LiB⁷⁺ at a bond length of 0.25: a moment bootstrap for the energy, and which identities to add

An electron moves around two fixed nuclei on the z axis: A, of charge 5, at z = −0.125, and B, of charge 3, at z = 0.125. The boron nucleus is A, not B. The electron's distances are a from A and b from B. E is the ground-state energy. In atomic units, without the constant Coulomb energy between A and B,
  H = −∇²/2 + V, with V = −5/a − 3/b.
A large variational calculation gives E ≈ −23.8089 (computed), and the continuum starts at 0. The task is to prove a lower bound without a basis set.

Use the prolate spheroidal coordinates λ = 4(a + b) and μ = 4(a − b), and let p = λ² − μ², so that λ ≥ 1, −1 ≤ μ ≤ 1 and V = 16μ/p − 64λ/p. The lowest state is unique and has no nodes, so it is a function of λ and μ. With Δ = ∇²,
  |∇λ|² = 64(λ² − 1)/p, |∇μ|² = 64(1 − μ²)/p, ∇λ·∇μ = 0, Δλ = 128λ/p, Δμ = −128μ/p.

Let ψ be the lowest state, ⟨X⟩ the mean of X with weight |ψ|², and g = ∇ ln ψ. For any function f, ⟨f(H − E)⟩ = 0, which after integrating by parts reads
  ⟨f|g|²/2 + f(V − E) − Δf/4⟩ = 0.
For any vector field Y, integrating by parts gives
  ⟨Y·g + div Y/2⟩ = 0,
where div(h∇v) = ∇h·∇v + hΔv. Here Y and ∇f must stay bounded near the charges, have no jumps, and grow at most like a power, so that no boundary term is left. The bootstrap keeps a few of these identities, forgets that they come from a wave function, and allows any probability distribution of the configuration and of g that satisfies them. The bound is the lowest energy of any allowed distribution. An identity that this distribution already satisfies can't improve it alone. One that it violates may not either, if other distributions tie with it. To prove a bound, add the identities with multipliers, so that f and Y become sums. Completing the square in g gives
  ⟨f(V − E) − Δf/4 + div Y/2 − |Y|²/(2f)⟩ ≤ 0, provided that f ≥ 0.
So if the function in these brackets is nowhere negative with E₀ in place of E, then (E − E₀)⟨f⟩ ≥ 0, and E ≥ E₀. “Proved” means that this was verified rigorously for all configurations by Bernstein subdivision. Proved bounds are rounded down, and the gaps and their percentages come from the bounds and E as printed. Limits are for ε → 0⁺, and a vanishing probability can still add to a mean that is large there. The distributions are rounded, so they meet even the kept identities only to within about 3% of their terms.

Each round scans a list of 28 simple identities for single additions, taking each f with its matching Y. It also looks for groups, by adding all the identities up to some degree and, if they gain, dropping the least useful in turn. It sets aside additions that gain too little, are numerically doubtful, or would bring more than 6 new identities or 17 in all. Of the rest it keeps the one with the largest estimate of ln(old gap/new gap)/(n + 1), even if another has a better bound. Here n is the number of identities added, and the gap is to the computed E. Any other additions shown are picked afterwards, and only if their bounds are worse and don't nearly tie. The tests on the distributions also come afterwards, and play no part in the choice.

Start with (1) and (2):
  (1) f = 1: ⟨|g|²⟩/2 + 16⟨μ/p⟩ − 64⟨λ/p⟩ − E = 0.
  (2) Y = ∇λ: ⟨∇λ·g⟩ + 64⟨λ/p⟩ = 0.
With f = 1 and Y = 1.25∇λ, E ≥ −50 is proved, which leaves a gap of 26 to the computed E.
The allowed distribution with the lowest energy is about this one (computed), which no wave function has:
  probability 1 at λ = 1/ε + 1, μ = 0 (far away, in the midplane), with g = −1.25∇λ
  probability 2.5ε at λ = 1, μ = ε − 1 (at A), with g = −1.25∇λ

Round 1. Some of the candidate identities, tested on this distribution with E = −50:
  (3) f = λ²: ⟨λ²|g|²⟩/2 + 32⟨1/p⟩ − 96⟨λ²/p⟩ − 64⟨λ³/p⟩ + 16⟨λ²μ/p⟩ − E⟨λ²⟩ = 0.
    Here the left side tends to +∞.
  (4) Y = λ²∇λ: ⟨λ²∇λ·g⟩ + 128⟨λ³/p⟩ − 64⟨λ/p⟩ = 0.
    Here the left side tends to −∞.
  (5) Y = ∇μ: ⟨∇μ·g⟩ − 64⟨μ/p⟩ = 0.
    Here the left side is 0 + 80.0 ≈ 80.0.
  (6) Y = μ∇μ: ⟨μ∇μ·g⟩ + 32⟨1/p⟩ − 96⟨μ²/p⟩ = 0.
    Here the left side is 0 + 40 − 120 ≈ −80.
  (7) f = λ: ⟨λ|g|²⟩/2 − 32⟨λ/p⟩ − 64⟨λ²/p⟩ + 16⟨λμ/p⟩ − E⟨λ⟩ = 0.
    Here the left side tends to +∞.
  (8) Y = λ∇λ: ⟨λ∇λ·g⟩ + 96⟨λ²/p⟩ − 32⟨1/p⟩ = 0.
    Here the left side tends to −∞.
Adding identities to those kept so far would give (computed):
  (3) and (4): E ≥ −44.6
  (5): E ≥ −32.0
  (5) and (6): E ≥ −24.7
  (6): E ≥ −27.6
  (7) and (8): E ≥ −44.5
Keep (5) and (6). With f = 1 and Y = 0.82∇λ + (0.266 − 0.23μ)∇μ, E ≥ −24.69 is proved, which leaves a gap of 0.88.
The allowed distribution with the lowest energy is about this one (computed), which no wave function has:
  probability 0.85 at λ = 1.79, μ = −0.52 (0.16 from A), with g = −0.82∇λ − 0.386∇μ
  probability 0.15 at λ = 1.78, μ = 1 (on the axis, 0.098 from B), with g = −0.82∇λ − 0.036∇μ

Round 2. Some of the candidate identities, tested on this distribution with E = −24.69:
  (9) Y = μ²∇μ: ⟨μ²∇μ·g⟩ + 64⟨μ/p⟩ − 128⟨μ³/p⟩ = 0.
    Here the left side is −1.41 − 5.22 − 3.64 ≈ −10.27.
  (10) Y = λ∇μ: ⟨λ∇μ·g⟩ − 64⟨λμ/p⟩ = 0.
    Here the left side is −9.35 + 9.38 ≈ 0.03.
  (11) Y = μ∇λ: ⟨μ∇λ·g⟩ + 64⟨λμ/p⟩ = 0.
    Here the left side is 9.56 − 9.38 ≈ 0.18.
Adding identities to those kept so far would give (computed):
  (9): E ≥ −24.37
  (10): no gain (meaning under about 1% of what is left to gain)
  (11): no gain
Keep (9). With f = 1 and Y = 0.81∇λ + (0.28 − 0.23μ − 0.036μ²)∇μ, E ≥ −24.38 is proved, which leaves a gap of 0.57.
The allowed distribution with the lowest energy is about this one (computed), which no wave function has:
  probability 0.56 at λ = 1.79, μ = −0.68 (0.14 from A), with g = −0.81∇λ − 0.42∇μ
  probability 0.44 at λ = 1.79, μ = 0.51 (0.16 from B), with g = −0.81∇λ − 0.15∇μ

Round 3. Some of the candidate identities, tested on this distribution with E = −24.38:
  (12) f = μ: ⟨μ|g|²⟩/2 + 32⟨μ/p⟩ − 64⟨λμ/p⟩ + 16⟨μ²/p⟩ − E⟨μ⟩ = 0.
    Here the left side is −3.28 − 2.01 + 7.18 + 2.13 − 3.81 ≈ 0.21.
  (11) as above.
    Here the left side is 7.16 − 7.18 ≈ −0.02.
  (3) as above.
    Here the left side is 55 + 11 − 109 − 130 − 3 + 78 ≈ −98.
  (8) as above.
    Here the left side is −72 + 109 − 11 ≈ 26.
  (10) as above.
    Here the left side is −7.18 + 7.18 ≈ 0.00.
  (7) as above.
    Here the left side is 30.6 − 20.3 − 72.5 − 1.8 + 43.6 ≈ −20.4.
Adding identities to those kept so far would give (computed):
  (11) and (12): no gain
  (3) and (8): E ≥ −23.95
  (10): no gain
  (7) and (8): E ≥ −24.31
Keep (3) and (8). Leaving one of them out would give, for example (computed):
  (3) alone: no gain
With f = 1 + 0.0044λ² and Y = (0.762 + 0.035λ)∇λ + (0.282 − 0.23μ − 0.035μ²)∇μ, E ≥ −23.956 is proved, which leaves a gap of 0.15.
The allowed distribution with the lowest energy is about this one (computed), which no wave function has:
  probability 0.42 at λ = 1.54, μ = −0.61 (0.12 from A), with g = −0.807∇λ − 0.405∇μ
  probability 0.3 at λ = 3.76, μ = −1 (on the axis, 0.35 from A), with g = −0.841∇λ − 0.449∇μ
  probability 0.28 at λ = 1.47, μ = 0.54 (0.12 from B), with g = −0.806∇λ − 0.15∇μ

Round 4. Some of the candidate identities, tested on this distribution with E = −23.956:
  (10) as above.
    Here the left side is −6.8 + 10.5 ≈ 3.7.
  (13) Y = λ²∇μ: ⟨λ²∇μ·g⟩ − 64⟨λ²μ/p⟩ = 0.
    Here the left side is −10.3 + 28.9 ≈ 18.6.
  (12) as above.
    Here the left side is −8.9 − 2.2 + 10.5 + 2.3 − 9.7 ≈ −8.0.
  (11) as above.
    Here the left side is 20.4 − 10.5 ≈ 9.9.
  (7) as above.
    Here the left side is 41.3 − 20.1 − 73.3 − 2.6 + 52.4 ≈ −2.3.
Adding identities to those kept so far would give (computed):
  (10): E ≥ −23.923
  (13): E ≥ −23.921
  (11) and (12): E ≥ −23.925
  (7): E ≥ −23.914
Keep (7). With f = 1 − 0.03λ + 0.006λ² and Y = (0.741 + 0.018λ)∇λ + (0.27 − 0.22μ − 0.034μ²)∇μ, E ≥ −23.918 is proved, which leaves a gap of 0.11.
The allowed distribution with the lowest energy is about this one (computed), which no wave function has:
  probability 0.355 at λ = 3.49, μ = −0.67 (0.35 from A), with g = −0.83∇λ − 0.415∇μ
  probability 0.33 at λ = 1.53, μ = 0.51 (0.13 from B), with g = −0.794∇λ − 0.15∇μ
  probability 0.29 at λ = 1.42, μ = −0.68 (0.093 from A), with g = −0.791∇λ − 0.417∇μ
  probability 0.025 at λ = 3.4, μ = 0.5 (0.36 from B), with g = −0.829∇λ − 0.16∇μ

Round 5. Some of the candidate identities, tested on this distribution with E = −23.918:
  (14) Y = λμ∇λ: ⟨λμ∇λ·g⟩ + 96⟨λ²μ/p⟩ − 32⟨μ/p⟩ = 0.
    Here the left side is 40.8 − 28.9 + 2.1 ≈ 14.0.
  (4) as above.
    Here the left side is −278 + 317 − 40 ≈ −1.
  (15) f = λ³: ⟨λ³|g|²⟩/2 + 96⟨λ/p⟩ − 192⟨λ³/p⟩ − 64⟨λ⁴/p⟩ + 16⟨λ³μ/p⟩ − E⟨λ³⟩ = 0.
    Here the left side is 369 + 60 − 475 − 410 − 14 + 433 ≈ −37.
  (16) Y = λ³∇λ: ⟨λ³∇λ·g⟩ + 160⟨λ⁴/p⟩ − 96⟨λ²/p⟩ = 0.
    Here the left side is −880 + 1030 − 110 ≈ 40.
  (17) Y = μ²∇λ: ⟨μ²∇λ·g⟩ + 64⟨λμ²/p⟩ = 0.
    Here the left side is −15.6 + 15.0 ≈ −0.6.
  (18) f = μ²: ⟨μ²|g|²⟩/2 − 32⟨1/p⟩ + 96⟨μ²/p⟩ − 64⟨λμ²/p⟩ + 16⟨μ³/p⟩ − E⟨μ²⟩ = 0.
    Here the left side is 6.7 − 12.1 + 13.6 − 15.0 − 0.7 + 9.2 ≈ 1.7.
  (19) Y = μ³∇μ: ⟨μ³∇μ·g⟩ + 96⟨μ²/p⟩ − 160⟨μ⁴/p⟩ = 0.
    Here the left side is 0.8 + 13.6 − 9.1 ≈ 5.3.
Adding identities to those kept so far would give (computed):
  (14): E ≥ −23.913
  (17): no gain
  (17) and (18): E ≥ −23.893
  (4), (15), (16) and (19): E ≥ −23.873
Keep (4), (15), (16) and (19). Leaving one of them out would give, for example (computed):
  (4), (15) and (16) alone: E ≥ −23.892
  (4), (15) and (19) alone: E ≥ −23.891
With f = 1 + 0.173λ − 0.076λ² + 0.01042λ³ and Y = (0.8236 + 0.1176λ − 0.056λ² + 0.009λ³)∇λ + (0.3143 − 0.2547μ − 0.035μ² + 0.006μ³)∇μ, E ≥ −23.876 is proved, which leaves a gap of 0.067.
One more round was tried, but did not end in a better proved bound.

With 12 identities, the gap is 0.26% of the first one, and 0.28% of the binding energy.